Is there a gap in a qubit chain with the moves 0001 ↔ 0010 and 1010 ↔ 1100?

Each site of an infinite chain has the states |0⟩, |1⟩, and H = Σhᵢ, where hᵢ acts on 4 consecutive sites as P₁ + P₂ + (1/2)P₃, with orthogonal projectors on
P₁: |0001⟩ − |0010⟩
P₂: 2|1010⟩ − 3|1100⟩
P₃: the span of |0100⟩, |1000⟩, |1011⟩
Bound Δ, the infimum of the positive spectrum over all finite defects and domain walls between zero-energy states.

All bounds are rounded outwards (lower ones down, upper ones up). The percentage width comes from the printed bounds, as does the percentage after “at least”, which is rounded down.

The moves conserve the count N(1). Up to period 3, the repeating patterns on which no term acts are 0 and 1.

Upper bounds. H maps a finite defect in such patterns only to other shapes and positions of it, and any positive level among these is at least Δ (z is the Bloch phase per step, tried at ±1). A search of hundreds of defects for low levels gave these examples:
- …000 1 000… only hops, in steps of 1. On it 2H = 4 − z − z⁻¹. At z = 1 this is 1.
- …111 000… and …111 01 000… form a closed class, which stays in place. On it 26H = [[31,−12], [−12,34]]. Here the lowest level is (65 − 3√65)/52 ≤ 0.7849.
- …111 00 111… and …111 010 111… form a closed class, which stays in place. On it 26H = [[18,−12], [−12,21]]. Here the lowest level is (39 − 3√65)/52 ≤ 0.2849.
- …000 111… reaches more than 1000 shapes. Keeping 3, 10, 40, 200, 1000 of them, always adding the narrowest neighbour (widths up to 3, 5, 7, 10, 12), and minimizing ⟨H²⟩/⟨H⟩, which ignores zero modes, gives Δ ≤ 0.284, 0.25580, 0.255208, 0.255204, 0.255204.

On 5 sites, h₁+h₂ splits the strings on which it acts into connected classes:
00001 00010 00100: [[1,−1,0], [−1,2,−1], [0,−1,2]]/2, characteristic polynomial 8x³ − 20x² + 12x − 1, eigenvalues 0.0990, 0.777, 1.62
00011 00101 (and 3 more with this spectrum): [[1,−1], [−1,1]]/2, eigenvalues 0, 1
01000: 1
01001 (and 5 more with this spectrum): 1/2
10001 10010: [[2,−1], [−1,1]]/2, characteristic polynomial 4x² − 6x + 1, eigenvalues (3 − √5)/4, (3 + √5)/4
10100 11000: [[21,−12], [−12,31]]/26, eigenvalues 1/2, 3/2

On 7 sites, h₁+h₂+h₃+h₄ has these lowest classes:
0000001 0000010 0000100 0001000 0010000: [[1,−1,0,0,0], [−1,2,−1,0,0], [0,−1,3,−1,0], [0,0,−1,4,−1], [0,0,0,−1,3]]/2, characteristic polynomial 32x⁵ − 208x⁴ + 488x³ − 500x² + 206x − 19, eigenvalues 0.127, 0.862, 1.23, 1.75, …
the 10 strings connected to 0000011: eigenvalues 0.124, 0.142, 0.554, 0.829, …
0000111 0001011 0010011: [[1,−1,0], [−1,3,−1], [0,−1,2]]/2, characteristic polynomial 8x³ − 24x² + 18x − 3, eigenvalues 0.234, 0.826, 1.94
0001110 0010110 (and 1 more with this spectrum): [[1,−1], [−1,2]]/2, characteristic polynomial 4x² − 6x + 1, eigenvalues (3 − √5)/4, (3 + √5)/4
0101001 0101010 0101100 0110001 0110010 (and 2 more with this spectrum): [[21,0,0,−12,0], [0,16,−12,0,−12], [0,−12,31,0,0], [−12,0,0,44,−13], [0,−12,0,−13,31]]/26, eigenvalues 0.154, 0.577, 1.09, 1.52, …
0101011 0110011 (and 3 more with this spectrum): [[21,−12], [−12,18]]/26, characteristic polynomial 26x² − 39x + 9, eigenvalues (39 − 3√65)/52, (39 + 3√65)/52
1000110 1001010 1001100: [[26,−13,0], [−13,21,−12], [0,−12,18]]/26, characteristic polynomial 52x³ − 130x² + 83x − 9, eigenvalues 0.136, 0.833, 1.53

Lower bounds. Let εₘ be the least nonzero level of m consecutive terms with open ends. Terms more than 3 apart commute, so their products are ≥ 0, and ‖h‖ ≤ 1. Squaring the block and adding its translates, as Knabe did, then gives Δ ≥ (mεₘ − 3²)/(m − 3), which no length below makes positive. More flexibly, a semidefinite program makes Σᵢⱼhᵢhⱼ/(m − |i − j|) − γΣhᵢ/m + Y⊗1 − 1⊗Y ≥ 0 on the block, where Y acts on the excited states of m − 1 terms, within each class of strings that they connect. Over all translates Y cancels and only distant products are missing, so H² ≥ γH and Δ ≥ γ.
m | largest matrix | εₘ ≥ | in the class of | unknowns in Y | γ | seconds
4 | 10 | 0.1236 | 0000011 | 77 | fails (≈ −0.15) | 0.08
5 | 15 | 0.0833 | 00000111 | 248 | 0.180 | 0.6
6 | 33 | 0.0837 | 000001111 | 790 | 0.25496 | 1
7 | 54 | 0.1267 | 0000000001 | 2524 | 0.255179 | 8
8 | 105 | 0.1267 | 00000000001 | – | not run | 0.2
9 | 187 | 0.1267 | 000000000001 | – | not run | 0.4

What mattered at m = 6. Each version of that inequality is limited by a worst block state (uncertified), whose products at distance 0, 1, … add up to about the best γ, in units of its energy. With Y = 0 it has 13, ≈0, 56, 4, 27, ≈0% of its energy on successive terms, whereas Y forces equal shares.
version | % of its energy in the leading parts of h | products by distance | γ
Y = 0 | P₃: 48, P₁: 31, P₂: 21 | 0.761, −0.057, −0.946, 0.003, 0.036, ≈0 | none
no products beyond distance 3 | P₃: 39, P₂: 34, P₁: 27 | 0.806, −0.031, −0.845, 0.007 | none
full | P₁: 55, P₃: 45 | 0.776, −0.383, −0.334, 0.195, 0.002, 0.0001 | 0.25496

So 0.255179 ≤ Δ ≤ 0.255204, a width of 0.0098% of the upper bound. The level ε₉ ≤ 0.1268, with ≈0, ≈0, ≈0, ≈0, <1, 1, 11, 49, 39% of its energy on successive terms, lies at least 50% below Δ: the ends put it inside the bulk gap.